The saturation field of the spin-3/2 XXZ bond-alternating chain with single-ion anisotropy

Each cell n ∈ ℤ has spins aₙ and bₙ of length 3/2 (ħ = 1), and

H = H₀ − h Sᶻ_total, with H₀ = Σₙ [aˣₙbˣₙ + aʸₙbʸₙ + 2 aᶻₙbᶻₙ − (bˣₙaˣₙ₊₁ + bʸₙaʸₙ₊₁) − 2 bᶻₙaᶻₙ₊₁ − (aᶻₙ)² − (bᶻₙ)²].

Bracket h_sat, the least h at which the polarized state is a ground state.

Bounds, and their ratios to the one-magnon threshold h₁, are rounded outwards (lower ones down, upper ones up). Those ratios and the excesses come from the printed numbers.

The polarized state has ⟨H₀⟩ = 2 × 9/4 − 2 × 9/4 − 2 × 9/4 = −4.5 per cell. A magnon (one spin lowered by a step) of momentum k costs an eigenvalue of h + T, where the Hermitian matrix T has

T_aa = 2, T_bb = 2, T_ab = 1.5 − 1.5 e^(−ik).

With u = cos k, det(h + T) = h² + 4h + 4.5u − 0.5. This is (h + 2)² at k = 0 and (h − 1)(h + 5) at k = π. Over all k, the largest root in h occurs at k = π. Below it a magnon lowers the energy, so h_sat ≥ h₁ = 1, where det(h + T) = 4.5(u + 1).

For each spin let ν = s − Sᶻ and β = S⁺/√(2s). Then, summing the quadratic form over sites, H = const + β†(h + T)β + V, with

V = Σₙ [2 ν(aₙ)ν(bₙ) − 2 ν(bₙ)ν(aₙ₊₁) + (h − 1) ν(aₙ)(ν(aₙ) − 1)/3 + (h − 1) ν(bₙ)(ν(bₙ) − 1)/3].

At h = 1, with |A|² = A†A, β†(h + T)β = Σₙ [(1/2) |a⁺ₙ + b⁺ₙ|² + (1/2) |b⁺ₙ − a⁺ₙ₊₁|²]. Magnons attract through ν(bₙ)ν(aₙ₊₁), so h₁ might not suffice.

N magnons that change H₀ by E prove h_sat ≥ −E/N. A site named twice is lowered twice. Each row below limits the span from the first magnon to the last, in sites ordered a₁, b₁, a₂, …, which cramps the larger N.

N | greatest span | states | momentum | mean span | h_sat ≥ | above h₁?
2 | 48 | 98 | 0 | 2.7 | 1.04788 | yes
3 | 24 | 650 | π | 1.3 | 1.26788 | yes
4 | 12 | 908 | 0 | 1.1 | 1.78905 | yes
5 | 8 | 956 | π | 1.1 | 2.40303 | yes
6 | 6 | 784 | 0 | 1.0 | 3.05534 | yes

The six magnons favour b₁b₁b₁a₂a₂a₂ (97%), a₁b₁b₁a₂a₂a₂ (1.2%) and b₁b₁b₁a₂a₂b₂ (1.2%), with the rest spread over other configurations.

From above, H is the sum of the translates of

K = aˣ₁bˣ₁ + aʸ₁bʸ₁ + 2 aᶻ₁bᶻ₁ − (bˣ₁aˣ₂ + bʸ₁aʸ₂) − 2 bᶻ₁aᶻ₂ − (1/2) [(aᶻ₁)² + (aᶻ₂)²] − (bᶻ₁)² − h[(1/2) (aᶻ₁ + aᶻ₂) + bᶻ₁],

whose polarized state lies below all its states with 1, 2, 3 and 4 magnons beyond h ≈ 4.708, 5.319, 6.118 and 2.827 respectively (no larger number needs more than the highest of these), so h_sat ≤ 6.118. Longer runs of sites, and added terms that cancel between translates, give these upper bounds:

best cluster tried of each length | equal shares | best terms added | excess over 3.05534 | time
a₁b₁a₂ | 6.118 | 3.0574 | 0.067% | 0.07 s
a₁…b₂ | 3.0579 | 3.05622 | 0.029% | 0.2 s
a₁…a₃ | 4.599 | 3.05555 | 0.0069% | 2 s

So 3.05534 ≤ h_sat ≤ 3.05555, which is 3.0 to 3.1 times h₁. The lower bound comes from the row with N = 6 and greatest span 6, and the upper from the row a₁…a₃, by separate certificates that are not printed.